Temple's bound with a proved gap for a 16-site piece of the square lattice in the Hubbard model

The sites, with one orbital each, lie on a square grid:

 1   2   3   4
 5   6   7   8   9
    10      11  12  13
    14          15  16

The 20 nearest-neighbour bonds are 1–2–3–4, 5–6–7–8–9, 11–12–13, 15–16, 1–5, 2–6, 3–7, 4–8, 6–10, 8–11, 9–12, 10–14, 12–15 and 13–16. The Hamiltonian is H = −t Σ hᵢⱼ + U Σ nᵢ↑nᵢ↓, where hᵢⱼ = Σσ (c†ᵢσ cⱼσ + h.c.) hops along a bond. Here t = 1 and U = 8, so energies are in units of t.

With three electrons and total spin 1/2, this finite lattice model has 1,360 multiplets, with energies E₀ ≤ E₁ ≤ …. We bound E₀ from both sides, using only products of the Hamiltonian with vectors.

Bounds are rounded outwards: lower ones (including Temple's ρ) down, and upper ones (the mean energies) up. Differences and percentages come from the printed numbers.

Temple's inequality says that a state with mean energy m and variance σ² gives E₀ ≥ m − σ²/(ρ − m), provided that m < ρ ≤ E₁. It follows from ⟨(H − E₀)(H − ρ)⟩ ≥ 0. A Ritz value for E₁ is an upper bound, so it can't serve as ρ. But the repulsion is positive, so no level Eⱼ falls as U grows, and at U = 0 all are known. The one-electron levels are ±2.8231, ±2.4175, ±1.8111, ±1.2306, ±1.0507, ±0.4624, ±0.2706 and 0 (twice). Listing their occupations from the lowest up, the free doublets begin:

level | occupations | energy
E₀ | 21 | −8.0637
E₁ | 12 | −7.6581
E₂ | 201 | −7.4573
E₃–E₄ | 111 | −7.0517
E₅ | 2001 | −6.8768

The free E₁ gives ρ = −7.659, but at U = 8 the best trial state has m = −7.566213, which is above it. So start from E₂ ≥ −7.458 and raise U in steps, with the start and the steps planned from the numerical low spectrum up to the final U. Eⱼ ≥ x means that at most j levels lie below x, so finding i of them in a window under x leaves at most j − i below the window, there and at all larger U. Residuals verify each value to 10⁻⁴ (0.01 s in all, without the planning).

U | known | eigenvalues found below that | conclusion
1.6 | E₂ ≥ −7.458 | −7.46294 | E₁ ≥ −7.464

So ρ = −7.464 is valid at U = 8. The trial states are Lanczos vectors grown from the free ground doublet, which has Σ⟨nᵢ↑nᵢ↓⟩ = 0.00245 + 0.01781 + 0.01627 + 0.00437 + 0.00324 + 0.03301 + 0.02481 + 0.02721 + 2×0.00603 + 0.00108 + 0.01564 + 2×0.00127 + 0.00002 + 0.00042 = 0.16093, and so m ≈ −8.0637 + 8×0.16093. The tridiagonal matrix begins with −6.78, 5.14, −0.99, −1.02, 3.59 on its diagonal and 2.94, 2.79, 3.00, 4.07 beside it. Lehmann's bound is Temple's for the vector of the same Krylov space that makes it highest. Widths are shares of the 0.790 that m gains in all.

Lanczos steps | m ≥ E₀ | σ² | ρ − m | Temple | width | Lehmann | width
0 | −6.776 | 8.64 | −0.688 | no bound | – | no bound | –
1 | −7.462 | 0.401 | −0.002 | no bound | – | no bound | –
2 | −7.52908 | 0.0996 | 0.06508 | −9.06 | 194% | −8.80 | 161%
3 | −7.5487 | 0.0641 | 0.0847 | −8.31 | 96% | −7.99 | 56%
4 | −7.556 | 0.0265 | 0.092 | −7.85 | 37% | −7.73 | 22%
6 | −7.5633 | 0.00739 | 0.0993 | −7.638 | 9.5% | −7.600 | 4.6%
8 | −7.565 | 0.00267 | 0.101 | −7.592 | 3.4% | −7.576 | 1.4%
10 | −7.5657 | 0.000938 | 0.1017 | −7.5750 | 1.2% | −7.5691 | 0.43%
12 | −7.5660 | 0.000404 | 0.1020 | −7.5700 | 0.51% | −7.5674 | 0.18%
15 | −7.56616 | 0.000114 | 0.10216 | −7.5673 | 0.14% | −7.56653 | 0.047%
20 | −7.566213 | 0.0000125 | 0.102213 | −7.56634 | 0.016% | −7.566254 | 0.0052%

Taking E₀ ≈ −7.566213, after six steps the upper bound is off by 0.0029 and Temple's by 0.072. The inequality allows the admixed states to sit at ρ, 0.102 above E₀, while their typical excitation energy σ²/(m − E₀) is 0.00739/0.0029 ≈ 2.5. The numerical E₁ ≈ −7.243 in place of ρ would narrow Temple's last bracket by a factor of 3.16. Temple's last bound is −7.56634, and Lehmann's best gives −7.566254 ≤ E₀ ≤ −7.566213. This doublet is nondegenerate, with the next at least 0.102213 higher.